A Delsarte–Yudin test of the axes through a cyclic code of length 33 and dimension 10 over GF(2) as a ground state of exp(−2r²) on ℝP³²

N = 1024 undirected axes in ℝ³³ act as classical particles. Two at an angle θ have the distance r = sin θ. The energy E sums exp(−2r²) over all 523776 pairs, and E₀ is its minimum. The candidate is the axes through the sequences of length 33 over GF(2) that obey the linear recurrence with characteristic polynomial z¹⁰ + z⁷ + z⁵ + z³ + 1, with each symbol replaced by ±1 and the whole vector normalized.

Bounds are rounded outwards (lower ones down, upper ones up). Unlike other decimals, differences from a bound (also as percentages) use its printed value, and shares of the slack are rounded so that they add up.

Words that differ in w places have the inner product 1 − (2/33)w. The code is linear, and listing it gives each word's partners as 165 at w = 12, 165 at w = 14, 165 at w = 16, 330 at w = 18, 165 at w = 20, 33 at w = 22. For axes these inner products are squared.

With t = cos²θ, a pair has f(t) = exp(2t − 2). The zonal polynomials of ℝP³² are P₁ = (33t − 1)/32, P₂ = (1295t² − 210t + 3)/1088, P₃ = (19721t³ − 7215t² + 555t − 5)/13056, … Decimals are calculated from unrounded values, and then rounded.
t | partners n | f | P₁ | P₂ | P₃
1/1089 | 165 | 0.135584061 | −1/33 | 3061/1185921 | −0.00034440
1/121 | 330 | 0.13759082 | −1/44 | 619/497794 | −6.8542×10⁻⁵
25/1089 | 165 | 0.141693881 | −1/132 | −0.0010464 | 0.00031995
49/1089 | 165 | 0.148079027 | 1/66 | −0.0035176 | 0.00054853
9/121 | 165 | 0.157042365 | 1/22 | −1248/248897 | 0.00034313
1/9 | 33 | 0.169013315 | 1/12 | −11/2754 | −61/148716
So E/N = ½ Σ n f = 73.53915. The candidate's structure factors S_k = 1 + Σ n P_k are S₁ = 0, S₂ = 75776/610929, S₃ = 1.1069, so it's a 1-design. Any configuration's S_k are sums of squares, and for h = Σ c_k P_k,
2E/N = 1024c₀ − h(1) + Σ n (f − h) + Σ_(k≥1) c_k S_k.
A bound needs h ≤ f and c₁, c₂, … ≥ 0.

In an ideal 2-design, the 1023 partners would have Σt = 991/33, Σt² = 639/385. Radau quadrature puts them at 0 and the root of 34685t − 1917, that is at 0, 0.0553, with weights 479.65, 543.35. Let h touch f nearby. The divided differences of f at 0, 1/15, 1/15 are
order 0: 0.135335283, 0.154638265, 0.154638265
order 1: 0.28954472, 0.309276529
order 2: 0.295977141
Newton's products expand as
t = 1/33 + (32/33) P₁
t(t − 1/15) = 2/3465 + (1696/18315) P₁ + (1088/1295) P₂
So h = 0.144280204 + 0.308178622 P₁ + 0.248666509 P₂. The slack f − h = t(t − 1/15)² f⁽³⁾(ξ)/6 is nonnegative, like every derivative of f. Hence E₀/N ≥ (1024c₀ − h(1))/2 ≈ (1024 × 0.144280204 − 0.701125335)/2, and
73.5209 ≤ E₀/N ≤ 73.5392.

These bounds differ by 0.0183, which is 6.7% of the 0.275 saved over random positions. Of the slack, 0.3% comes from t = 1/1089, 4.9% from t = 1/121, 3.9% from t = 25/1089, 1.9% from t = 49/1089, 0.4% from t = 9/121, 4.1% from t = 1/9 and 84.5% from S₂.

Lower degrees give 73.40 (degree 1, contacts at 0.029).